Glauber dynamics of the Ising antiferromagnet in a field on the stack of kagome layers

Every site of the stack of kagome layers (each site has 4 in-plane bonds and 2 interlayer bonds) has a spin + or −. A configuration's weight has a factor 4/5 per in-plane bond with equal spins, 3/4 per interlayer bond with equal spins and 5 per +. At rate 1 each site is redrawn given the rest. Bound the generator's least nonzero decay rate Δ, for all large periodic systems whose sides are multiples of 6 cells.

All bounds and ranges are rounded outwards (lower limits down, upper ones up). The percentage width comes from the printed bounds.

Dobrushin's bound. A one-site difference between two coupled copies heals at rate 1. It spreads to a neighbour no faster than its influence, the total variation by which it changes that neighbour's law. So Δ ≥ 1 − Σ influence. Throughout, outside neighbours are treated as independent, even if shared or adjacent, which only adds cases. A site's law, as one neighbour (the partner) changes, with one row for each value of its odds:
other neighbours | odds +:− without the partner | P(+) if the partner is +, − | influence (decimals rounded up)
in-plane bond (largest only):
in-plane +++, interlayer ++ | 36:25 | 144/269, 9/14 | 405/3766
in-plane +++, interlayer +− | 64:25 | 256/381, 16/21 | 80/889
in-plane +++, interlayer −− | 1024:225 | 4096/5221, 256/301 | 0.0660
in-plane ++−, interlayer ++ | 9:4 | 9/14, 45/61 | 81/854
in-plane ++−, interlayer +− | 4:1 | 16/21, 5/6 | 1/14
in-plane +−−, interlayer ++ | 225:64 | 45/61, 1125/1381 | 0.0770
in-plane +−−, interlayer +− | 25:4 | 5/6, 125/141 | 5/94
in-plane −−−, interlayer ++ | 5625:1024 | 1125/1381, 28125/32221 | 0.0583
interlayer bond (largest only):
in-plane ++++, interlayer + | 192:125 | 144/269, 256/381 | 0.1367
in-plane ++++, interlayer − | 1024:375 | 256/381, 4096/5221 | 0.1127
in-plane +++−, interlayer + | 12:5 | 9/14, 16/21 | 5/42
in-plane +++−, interlayer − | 64:15 | 16/21, 256/301 | 80/903
in-plane ++−−, interlayer + | 15:4 | 45/61, 5/6 | 35/366
in-plane ++−−, interlayer − | 20:3 | 5/6, 80/89 | 35/534
in-plane +−−−, interlayer + | 375:64 | 1125/1381, 125/141 | 0.0719
in-plane −−−−, interlayer + | 9375:1024 | 28125/32221, 3125/3381 | 0.0515
With the largest influences rounded up, 1 − (4·0.1076 + 2·0.1367) gives Δ ≥ 0.2962.

Pairs. Minus the generator is a sum H of projectors hₓ = 1 − (conditional average over site x), which commute unless adjacent, so H² ≥ H + Σ{h,h′} over bonds. Also {h,h′} ≥ −c(h + h′), with c the two sites' maximal correlation given the rest. The largest distinct values:
bond | their odds without each other | joint weights | c²
in-plane | 36:25, 36:25 | [[1296,1125], [1125,625]] | 455625²/(2421·1750·2421·1750) = 0.01157
interlayer | 192:125, 192:125 | [[36864,32000], [32000,15625]] | 0.01866
So the largest c on each bond equals the largest influence, and this gains nothing on Dobrushin.

The coefficient of h may depend on the other sites, which h leaves alone. An exact check shows {h,h′} + ah + a′h′ ≥ 0 with these a, listed by the site's odds without its partner, for partner +, −:
interlayer bond: 192:125 → 0.12, 0.18; 1024:375 → 0.1, 0.18; 375:64 → 0.06, 0.16; 9375:1024 → 0.05, 0.15; 3125:192 → 0.03, 0.13; 12:5 → 0.1, 0.18; 64:15 → 0.08, 0.17; 15:4 → 0.08, 0.17; 20:3 → 0.06, 0.15; 125:12 → 0.04, 0.14
in-plane bond: 36:25 → 0.09, 0.15; 64:25 → 0.08, 0.14; 1024:225 → 0.06, 0.12; 64:9 → 0.05, 0.11; 225:64 → 0.07, 0.14; 100:9 → 0.03, 0.1; 5625:1024 → 0.05, 0.12; 625:64 → 0.04, 0.1; 625:36 → 0.03, 0.08; 9:4 → 0.08, 0.15; 25:4 → 0.05, 0.12; 4:1 → 0.06, 0.13
Over its bonds, a site's a add up, for example, to 2·0.12 + 4·0.09 = 0.6 amid in-plane ++++, interlayer ++; 0.18 + 0.1 + 4·0.08 = 0.6 amid in-plane ++++, interlayer +−; 2·0.1 + 0.15 + 3·0.08 = 0.59 amid in-plane +++−, interlayer ++; 0.18 + 0.08 + 0.14 + 3·0.06 = 0.58 amid in-plane +++−, interlayer +−; 2·0.17 + 0.12 + 3·0.05 = 0.61 amid in-plane +++−, interlayer −−; 2·0.08 + 2·0.07 + 2·0.15 = 0.6 amid in-plane ++−−, interlayer ++; 0.17 + 0.06 + 2·0.05 + 2·0.13 = 0.59 amid in-plane ++−−, interlayer +−; 2·0.06 + 3·0.14 + 0.05 = 0.59 amid in-plane +−−−, interlayer ++. The largest possible sum is 0.61, so Δ ≥ 0.39.

Clusters. A semidefinite program shares the products in H² among the bonds and the connected sets of k sites, so that each set's Σb{h,h′} + Σah is ≥ 0 for every boundary. Then Δ ≥ 1 − Σa, summed over the sets that contain a site.
k | shapes | boundary cases | Δ ≥ (each a constant) | Δ ≥ (each a depends on the neighbours) | unknowns in the latter | seconds
2 | 2 | 133 | 0.2966 | 0.434 | 44 | 0.06
3 | 4 | 2235 | 0.523 | 0.587 | 241 | 5
Without the positive products of non-neighbours, k = 3 gives 0.586.

Upper bound. Δ ≤ ⟨H²⟩/⟨H⟩ for any test function. Take Σεₓuₓ, with u = 1, −1 on +, − and ε having phases in multiples of π/3 whose differences have mean cosine −1/2 on in-plane bonds and −1 on interlayer bonds (averaging over the pattern's symmetric images gives every such bond that mean). With dₓ = hₓuₓ, the ratio is 1 + 2Σ_bonds Re(ε*ε′)⟨dd′⟩/Σ_sites |ε|²⟨d²⟩. Each average lies between its extremes over all boundary conditions of a surrounding patch:
patch | ⟨d²⟩ | ⟨dd′⟩ in-plane | ⟨dd′⟩ interlayer | Δ ≤
12 sites (0.03 s) | 0.672 to 0.911 | 0.0509 to 0.0902 | 0.067 to 0.111 | 0.742
14 sites (0.04 s) | 0.681 to 0.89 | 0.0517 to 0.0875 | 0.068 to 0.108 | 0.732
20 sites (1 s) | 0.693 to 0.85 | 0.0536 to 0.0809 | 0.0708 to 0.0992 | 0.708
Per cell, the last is 1 + (−6·0.0536 − 6·0.0708)/(3·0.85). So 0.587 ≤ Δ ≤ 0.708, a width of 17% of the upper bound.